Weighted clusters for the spin-1 Heisenberg model with single-ion anisotropy on a 6/13-depleted triangular lattice, J = (0.4, 0.3, 1, 1), Δ = 1, D = 4

Spins 1 sit on an infinite triangular lattice with 6/13 of its sites removed. Its 2D cell has seven sites (A1 to A3, B1 to B3, C), and C(0,−1) is C shifted by (0,−1) cells. Each cell's twelve bonds form four symmetry classes:
class 1, J₁ = 0.4: A1–B1, A2–B3, A3–B2 (making dimers)
class 2, J₂ = 0.3: A1–B2, A2–B1, A3–B3 (making dimers)
class 3, J₃ = 1: A1–A2, A1–A3, A2–A3 (making triangles)
class 4, J₄ = 1: B1–C(0,−1), B2–C(−1,0), B3–C (making three-arm stars)
H = Σ J (SˣᵢSˣⱼ + SʸᵢSʸⱼ + Δ SᶻᵢSᶻⱼ) + D Σ (Sᶻᵢ)² counts each bond once, with Δ = 1, D = 4 and ħ = 1. Bound the ground-state energy per site, e.

Bounds are rounded outwards (lower ones down, upper ones up). Gaps and percentages come from the printed numbers.

Let t₁, t₂, t₃, t₄ be the means of ⟨SˣSˣ + SʸSʸ⟩ over each class, z₁, z₂, z₃, z₄ those of ⟨SᶻSᶻ⟩ over each class and q(A), q(B), q(C) those of ⟨(Sᶻ)²⟩ over each letter's sites. Then e = (6/35)t₁ + (9/70)t₂ + (3/7)t₃ + (3/7)t₄ + (6/35)z₁ + (9/70)z₂ + (3/7)z₃ + (3/7)z₄ + (12/7)q(A) + (12/7)q(B) + (4/7)q(C). One bond splits by its total Sᶻ, with levels −0.8, 0.4, −0.4, −0.4, 0.4, 0.4 in class 1; −0.6, 0.3, −0.3, −0.3, 0.3, 0.3 in class 2; −2, 1, −1, −1, 1, 1 in classes 3 and 4. (Sᶻ)² is 0 or 1. Term by term, e ≥ −(3/7) × 0.8 − (3/7) × 0.6 − (6/7) × 2 > −2.3143.

Any state bounds e from above. These repeat a unit along the given cell vectors, perhaps with commuting or disjoint gates on top, so that interval arithmetic can evaluate them on the infinite lattice.
optimized unit | repeated by | e ≤
seven unentangled spins | (1,0) (0,1) | 10⁻⁶
one 7-site cluster | (1,0) (0,1) | −0.2127
two 7-site clusters joined by four 3-site gates | (1,0) (1,−2) | −0.2237

For Anderson's cluster bound, spread one cell's total couplings, 1.2 for t₁, 0.9 for t₂, 3 for t₃, 3 for t₄, 1.2 for z₁, 0.9 for z₂, 3 for z₃, 3 for z₄, 12 for q(A), 12 for q(B) and 4 for q(C), over the matching terms in a cluster, to make an operator W. Averaged over its symmetry copies, ⟨W⟩ = 7e in the ground state, so e ≥ λ/7 for its lowest eigenvalue λ. The weights can be tuned, and other terms added with weights that cancel over equivalent places, since neither changes that average. These are five of 34 clusters tried with tuned weights, each the best trade-off of bound and simplicity in its size range, except IV, picked as a weaker contrast:
I, A1 with three of its four neighbours and one further site: A1, B1, A2, A3, C(0,−1)
II, B1 with its three neighbours and two further sites: B1, A1, A2, C(0,−1), A3, B3(0,−1)
III, B1 with its three neighbours and three further sites: B1, A1, A2, C(0,−1), A3, B3(0,−1), B2(1,−1)
IV, a class-4 bond with its four neighbours and one further site: B1, C(0,−1), A1, A2, B3(0,−1), B2(1,−1), A2(0,−1)
V, A1 with its four neighbours and four further sites: A1, B1, A2, A3, B2, B3, C(0,−1), B3(0,−1), B2(1,−1)

The table has certified lower bounds on e, with the number of free weights in brackets. The gap is from a row's best bound to the best trial state's energy, relative to 2.8904, that state's depth below the infinite-temperature energy 8/3.
cluster | sites | bonds by class | equal weights | tuned weights | added pair terms | added three-site terms | gap | seconds
I | 5 | 1+1+3+1 | −0.3060 | −0.2985 (6) | −0.2972 (8) | −0.2967 (12) | 2.5% | 0.4
II | 6 | 1+1+3+2 | −0.2847 | −0.2594 (9) | −0.2578 (12) | −0.2572 (16) | 1.2% | 0.8
III | 7 | 1+1+3+3 | −0.2737 | −0.2372 (12) | −0.2337 (22) | −0.2329 (44) | 0.32% | 7
IV | 7 | 2+1+1+3 | −0.4864 | −0.3719 (10) | −0.3708 (28) | −0.3707 (88) | 5.1% | 5
V | 9 | 3+3+3+3 | −0.2648 | −0.2288 (22) | −0.2272 (48) | not run | 0.12% | 67
On V, tuned weights close 88% of the gap from −0.2648 and added pair terms 3.9%. The 6 sites of II beat the 7 of IV by 0.1135.

Number the sites of I from 1 to 5. Each row's terms share its weight evenly.
for | terms | equal weight | mean in a ground state of that W | tuned weight
t₁ | 1–2 | 1.2 | −0.289 | 1.2
t₂ | 2–3 | 0.9 | −0.187 | 0.9
t₃ | 1–3 | 1 | −0.242 | 1.866
t₃ | 1–4 | 1 | −0.382 | 0.782
t₃ | 3–4 | 1 | −0.384 | 0.352
t₄ | 2–5 | 3 | −0.781 | 3
z₁ | 1–2 | 1.2 | −0.010 | 1.2
z₂ | 2–3 | 0.9 | −0.005 | 0.9
z₃ | 1–3 | 1 | −0.012 | −2.901
z₃ | 1–4 | 1 | −0.022 | 3.273
z₃ | 3–4 | 1 | −0.023 | 2.628
z₄ | 2–5 | 3 | −0.081 | 3
q(A) | 1 | 4 | 0.048 | 8.771
q(A) | 3 | 4 | 0.041 | 3.355
q(A) | 4 | 4 | 0.046 | −0.126
q(B) | 2 | 12 | 0.096 | 12
q(C) | 5 | 4 | 0.087 | 4
Equal weights let t₃ be −0.384 on 3–4 but −0.242 on the equivalent 1–3. Tuning gives these two terms the weights 0.35 and 1.9, and both means become −0.339 in a mixture of the tuned W's lowest states. For total Sᶻ = 0, 1, 2, 3, 4, W's lowest levels are −2.0890, −2.0886, 2.1517, 8.1567, 17.9771, and no other sector goes below the least of them. With these rounded weights, interval Cholesky factorization proves W ≥ −2.0890, so e ≥ −0.2985.

That optimum still tells apart operators that the lattice makes equivalent. Added terms equalize the set below.
added terms | mean beforehand | weight
(Sᶻ₁)²(Sᶻ₃)² | 0.021 | 9.417
(Sᶻ₁)²(Sᶻ₄)² | 0.019 | −6.997
(Sᶻ₃)²(Sᶻ₄)² | 0.019 | −2.42
The 17 earlier weights are now 1.2, 0.9, 2.13, 0.445, 0.425, 3, 1.2, 0.9, 2.881, 0.376, −0.257, 3, 8.554, 3.104, 0.342, 12, 4. With this rounding, W ≥ −2.0798, so e ≥ −0.2972, a gain of 0.0013.

The best lower bound is the table's entry for V with added pair terms, whose certificate isn't printed. So −0.2272 ≤ e ≤ −0.2237, which is 0.2237 to 0.2272 below the unentangled state's 0.
uncertified mean | optimum of cluster V | best trial state | difference × coefficient in e
t₁ | −0.1693 | −0.1616 | 0.0013
t₂ | −0.1050 | −0.0642 | 0.0052
t₃ | −0.3405 | −0.3396 | 0.0004
t₄ | −0.5211 | −0.5167 | 0.0019
z₁ | −0.0040 | −0.0037 | 0.0001
z₂ | −0.0018 | −0.0010 | 0.0001
z₃ | −0.0194 | −0.0194 | 0.0000
z₄ | −0.0333 | −0.0329 | 0.0002
q(A) | 0.0453 | 0.0437 | −0.0027
q(B) | 0.0426 | 0.0413 | −0.0022
q(C) | 0.1006 | 0.0991 | −0.0009
The last column adds up to 0.0034, which differs from cluster V's gap of 0.0035 owing to rounding.

Retuning cluster III, without added terms, at other values of D gives these bounds, beside some of its uncertified means:
D | e ≥ | q(A) | q(B) | q(C)
1 | −0.6480 | 0.21 | 0.30 | 0.46
2 | −0.4302 | 0.12 | 0.16 | 0.29
3 | −0.3082 | 0.07 | 0.09 | 0.17
5 | −0.1922 | 0.03 | 0.03 | 0.07
6 | −0.1614 | 0.02 | 0.02 | 0.05
8 | −0.1221 | 0.01 | 0.01 | 0.03
Used as a trial state at another D, the original ground state has energy e + ((3/7)q(A) + (3/7)q(B) + (1/7)q(C))(D − 4), which can't be below that row's bound. Since e ≤ −0.2237, D = 5 gives (3/7)q(A) + (3/7)q(B) + (1/7)q(C) ≥ (−0.1922 + 0.2237)/1 ≥ 0.031 and D = 3 gives (3/7)q(A) + (3/7)q(B) + (1/7)q(C) ≤ (−0.3082 + 0.2237)/(−1) ≤ 0.085.